Delsarte–Yudin bounds for 36 particles on the sphere S² with the long-range repulsion −r

N = 36 classical particles lie on the unit sphere in ℝ³, and r is the chord between two. The energy E sums −r over all 630 pairs, and E₀ is its minimum.

Bounds are rounded outwards (lower ones down, upper ones up). Gaps come from the printed bounds, and shares of the gap are rounded so that they add up.

With t = x·y = 1 − r²/2, a pair has f(t) = −(2 − 2t)^(1/2). The zonal polynomials of S² are P₁ = t, P₂ = (3t² − 1)/2, P₃ = (5t³ − 3t)/2, P₄ = (35t⁴ − 30t² + 3)/8, P₅ = (63t⁵ − 70t³ + 15t)/8, P₆ = (231t⁶ − 315t⁴ + 105t² − 5)/16, P₇ = (429t⁷ − 693t⁵ + 315t³ − 35t)/16, … By the addition theorem, each structure factor S_k = 1 + (1/18) Σ_pairs P_k(t) is a sum of squares. For h = Σ c_k P_k,
E = 648 c₀ − 18 h(1) + Σ_pairs (f − h) + 18 Σ_(k≥1) c_k S_k,
so E₀ ≥ 648 c₀ − 18 h(1) if h ≤ f and c₁, c₂, … ≥ 0.

Where should h touch f? The uniform moments are ⟨t^j⟩ = 0, 1/3, 0, 1/5, 0, 1/7, 0, 1/9, 0, … If S₁ to S_m vanished, a particle's 35 partners would have Σ t^j = 36⟨t^j⟩ − 1 = −1, 11, −1, 31/5, −1, 29/7, −1, 3, −1, … up to j = m. Rule m, the Gauss or Radau quadrature for these sums, puts w partners at each root t of a polynomial. As f's derivatives are nonnegative, its Hermite interpolant there is an h ≤ f. Each has c_k ≥ 0, and proves E₀ ≥ 18 Σ w f. The last column is the rule's own 1 + Σ w P_(m+1)(t), which no real configuration can make negative. All entries are calculated from the unrounded t and w.
m | polynomial | t (w) | f(t) | lower bound | S_(m+1)
1 | 35t + 1 | −1/35 (35) | −1.434 | −903.6 | −16
2 | (t + 1)(17t − 5) | −1 (8.73), 5/17 (26.27) | −2.000, −1.188 | −876.1 | −18
3 | 16t² + t − 5 | −0.591 (17.42), 0.529 (17.58) | −1.784, −0.9709 | −866.55 | −12
4 | (t + 1)(25t² − 8t − 5) | −1 (3.86), −0.315 (17.81), 0.635 (13.33) | −2.000, −1.622, −0.8544 | −863.79 | −12
5 | 45t³ + 5t² − 25t − 1 | −0.784 (9.59), −0.040 (15.39), 0.712 (10.01) | −1.889, −1.442, −0.7584 | −862.448 | −8.8
6 | (t + 1)(35t³ − 10t² − 15t + 2) | −1 (2.14), −0.595 (11.29), 0.127 (13.4), 0.754 (8.17) | −2.000, −1.786, −1.321, −0.7018 | −861.946 | −8.4
7 | 175t⁴ + 35t³ − 135t² − 15t + 12 | −0.870 (5.89), −0.379 (11.07), 0.266 (11.24), 0.783 (6.8) | −1.934, −1.661, −1.212, −0.6594 | −861.701 | −5.8
8 | (t + 1)(42t⁴ − 7t³ − 28t² + 3t + 2) | −1 (1.32), −0.743 (7.38), −0.232 (10.43), 0.346 (9.78), 0.797 (6.09) | −2.000, −1.867, −1.570, −1.144, −0.6376 | −861.6152 | −4.1
9 | 231t⁵ + 105t⁴ − 210t³ − 70t² + 35t + 5 | −0.920 (3.63), −0.604 (7.5), −0.124 (9.38), 0.391 (8.74), 0.803 (5.75) | −1.960, −1.791, −1.499, −1.104, −0.6278 | −861.5884 | 0
The rule for m = 10 is the same. Rule 9 has S₁₁ = 9.9, S₁₂ = 1.6, S₁₃ = −3.5, S₁₄ = 0.98, S₁₅ = −0.32.

For an explicit h of degree 6, round the nodes to −1, −0.6, −0.6, 0.15, 0.15, 0.75, 0.75 (doubled where h is tangent). Calculated unrounded and shown to 6 decimals, f's divided differences are
order 0: −2, −1.788854, −1.788854, −1.30384, −1.30384, −0.707107, −0.707107
order 1: 0.527864, 0.559017, 0.646685, 0.766965, 0.994556, 1.414214
order 2: 0.077882, 0.116891, 0.160373, 0.379319, 0.699429
order 3: 0.03392, 0.057976, 0.162182, 0.533517
order 4: 0.020918, 0.077189, 0.275063
order 5: 0.032155, 0.146573
order 6: 0.065382
h = −2 + 0.527864(t + 1) + 0.077882(t + 1)(t + 0.6) + 0.03392(t + 1)(t + 0.6)² + 0.020918(t + 1)(t + 0.6)²(t − 0.15) + 0.032155(t + 1)(t + 0.6)²(t − 0.15)² + 0.065382(t + 1)(t + 0.6)²(t − 0.15)²(t − 0.75)
= −1.414461 + 0.709788t + 0.174458t² + 0.057405t³ + 0.049158t⁴ + 0.107344t⁵ + 0.065382t⁶
= −1.337137 + 0.790235 P₁ + 0.17553 P₂ + 0.07067 P₃ + 0.031615 P₄ + 0.013631 P₅ + 0.004529 P₆.
Here f − h = (t + 1)(t + 0.6)²(t − 0.15)²(t − 0.75)² f⁽⁷⁾(ξ)/5040 ≥ 0, h(1) = −0.250927 and E₀ ≥ −861.95.

Rule 9 violates S₁₃ ≥ 0. Linear programs go further, with h ≤ f proved in interval arithmetic.
degree | k > 9 held at S_k ≈ 0 | nearest shells t (w) with w ≥ 0.01, uncertified | lower bound | next S_k ≤ −0.002 (k ≤ 28) | seconds
13 | 13 | −0.068 (7.57), 0.401 (8.4), 0.804 (5.7) | −861.5859 | S₁₄ = −1.9 | 0.05
14 | 13, 14 | −0.011 (5.13), 0.404 (8.24), 0.804 (5.69) | −861.5855 | S₁₅ = −3.2 | 0.06
15 | 13, 14, 15 | 0.195 (3.15), 0.428 (6.89), 0.805 (5.62) | −861.5828 | S₁₆ = −1.1 | 0.06
16 | 13, 14, 15, 16 | 0.241 (3.49), 0.437 (6.23), 0.805 (5.61) | −861.5827 | S₁₇ = −2.0 | 0.06
28 | 13, 14, 15, 16, 17, 26 | 0.327 (5.39), 0.476 (3.71), 0.806 (5.56) | −861.5814 | – | 0.09

The best of 1000 numerical descents has, numerically, the point group D2, 9 kinds of site and the Delaunay coordinations 5 (×12), 6 (×24), with t from −0.994 to 0.837. Its verified energy gives −861.5814 ≤ E₀ ≤ −861.5639. Random positions average −840.00, so the correlation energy (the amount that the upper bound saves) is 21.56. Relative to the correlation energy, the gap is 195% at degree 1, 67% at 2, 23% at 3, 10% at 4, 4.1% at 5, 1.8% at 6, 0.64% at 7, 0.24% at 8, 0.11% at 9, 0.10% at 13, 0.10% at 14, 0.088% at 15, 0.087% at 16 and 0.081% at 28.

Of the remaining gap of 0.0175, Σ (f − h) supplies 48.5% (all shares are uncertified, and from unrounded values). Here the trial's pairs are assigned to the relaxed optimum's nearest shell in t, for the first 7 of 9:
r | partners, relaxed | partners, trial | share of gap
0.623 | 5.56 | 5.67 | 32.4%
1.023 | 3.71 | 3.56 | 3.0%
1.160 | 5.39 | 5.67 | 0.3%
1.421 | 0.80 | 1.44 | 0.1%
1.463 | 4.45 | 3 | under 0.1%
1.578 | 4.57 | 4.89 | 0.1%
1.780 | 5.01 | 4.89 | 1.0%
The S_k supply 51.5%, with 15.4% from those that the next table leaves out. Forbidding P_k at degree 28 adds the last column to the relative gap. A 0 means zero within the solvers' tolerance.
k | c_k | relaxed S_k | trial S_k | share of gap | loss
1 | 0.795 | 0 | 0 | 0% | 1400%
2 | 0.182 | 0 | 9.0×10⁻⁶ | 0.2% | 162%
6 | 0.0105 | 0 | 0.0061 | 6.6% | 3.2%
7 | 0.00505 | 0 | 0.011 | 5.9% | 1.3%
8 | 0.00199 | 0 | 0.052 | 10.7% | 0.48%
9 | 0.000629 | 0 | 0.066 | 4.3% | 0.11%
10 | 0 | 1.5 | 2.7 | 0% | 0
11 | 0 | 7.1 | 5.0 | 0% | 0
12 | 0 | 0.87 | 0.76 | 0% | 0
13 | 0.000165 | 0 | 0.49 | 8.4% | 0.017%

No slack term can exceed the gap, so a ground state has every r ≥ 0.33 (by interval bounds on the last f − h; the trial's least is 0.571) and S₁ ≤ 0.0175/(18c₁) ≤ 0.0013, or |Σx| ≤ 0.22.